Two proposed lower bounds for 8 electrons (4 up, 4 down) in a 3D trap

In the 3D continuum and in oscillator units, 8 electrons (4 up, 4 down) have H = Σ (pᵢ² + rᵢ²)/2 + Σ 6/rᵢⱼ, with 28 pairs. E is the lowest energy.
Test these claims.
(a) Use 1/r ≥ 3/(2·3.8) − r²/(2·3.8³). Each electron's 7 partners reduce its spring constant by 42/3.8³, and the terms rᵢ·rⱼ average to zero, so E ≥ 18·√(1 − 42/3.8³) + 252/3.8.
(b) Add a neutralizing ball of radius 3.8. The field's energy is positive, so Σ 1/rᵢⱼ ≥ 0.9·8²/3.8 − Σ rᵢⱼ²/(2·3.8³), and E ≥ 3/2 + (33/2)·√(1 − 48/3.8³) + 345.6/3.8.

Final and intermediate bounds are rounded outwards (lower ones down, upper ones up) unless marked otherwise, with their coefficients rounded in the safe direction. The gap comes from the printed bounds.

1. A determinant. Fill the unit oscillator's orbitals, labelled by Cartesian quanta: (0,0,0) (1,0,0) (0,1,0) (0,0,1) for both spins. The pair distribution follows from the form factors ⟨a|e^(ik·r)|b⟩, quoted without e^(−x/2), where x = k²/2. Each mode contributes the Laguerre polynomial Lₙ(y) on the diagonal, and the squared modulus (m!/n!)y^(n−m)[Lₘ^(n−m)(y)]² between m < n quanta, with y half the square of that component of k. The squared form factors between different orbitals average to x/3 for (0,0,0)(1,0,0), (0,0,0)(0,1,0), (0,0,0)(0,0,1); x²/15 for (1,0,0)(0,1,0), (1,0,0)(0,0,1), (0,1,0)(0,0,1).
Averaged over directions, the square of the diagonal form factors' sum is 64 − 32x + 4x².
Exchange removes the sum of all squared moduli, 4 + x² (each spin).
Halving the rest, Σ⟨e^(ik·rᵢⱼ)⟩ = (28 − 16x + x²)e^(−x). By Fourier transformation, xʲe^(−x) adds to ⟨rˢ⟩ the Gaussian's value times (−s/2)(1 − s/2)…(j − 1 − s/2).
In Σ⟨1/rᵢⱼ⟩ the powers of x count as 1, 1/2, 3/4 times √(2/π), which gives (28 − 8 + 3/4)·√(2/π) ≤ 16.557.
No particle can lose a quantum, so the centre of mass is in its ground state, and the relative motion has the oscillator energy 6 + 21/2 = 33/2, half of it kinetic.

2. The upper bound. Stretching only the relative coordinates by t gives ⟨H⟩ ≤ 3/2 + 33/(4t²) + 33t²/4 + 99.342/t. At t = 1.9, E ≤ 85.9.

3. A bound that holds. 1/r is convex in r², so 1/r ≥ 3/(2d) − r²/(2d³) for any d > 0, which leaves a solvable oscillator. The sum of rᵢⱼ² is the particle number times the sum of squared distances from the centre of mass, so only the relative modes soften, to a frequency Ω. Here Ω² = 1 − 48/d³ and the constant is 252/d. Filling shells, the relative modes give at least (33/2)Ω. At and near the optimized d:
d = 3.8: Ω = √(1 − 48/3.8³) ≥ 0.3538 and E ≥ 3/2 + (33/2)·0.3538 + 252/3.8 ≥ 73.6
d = 4.7: Ω = √(1 − 48/4.7³) ≥ 0.7332 and E ≥ 3/2 + (33/2)·0.7332 + 252/4.7 ≥ 67.2

4. The claims.
(a) comes to about 75.0, which the bounds here don't decide. The argument fails. Σ rᵢ·rⱼ over pairs can be as low as −Σ rᵢ²/2, which replaces 7 by 8 for the relative modes.
(b) comes to 98.2 (rounded down), and is false: the trial state lies at least 12.3 below it. The field's energy includes each electron's own, which has to be made finite by smearing and then subtracted. With balls, that takes off at least 0.9·8^(4/3)/3.8.

Result: 73.6 ≤ E ≤ 85.9. The gap is 18.1% of the trial energy's rise above the free level, 85.9 − 18 = 67.9.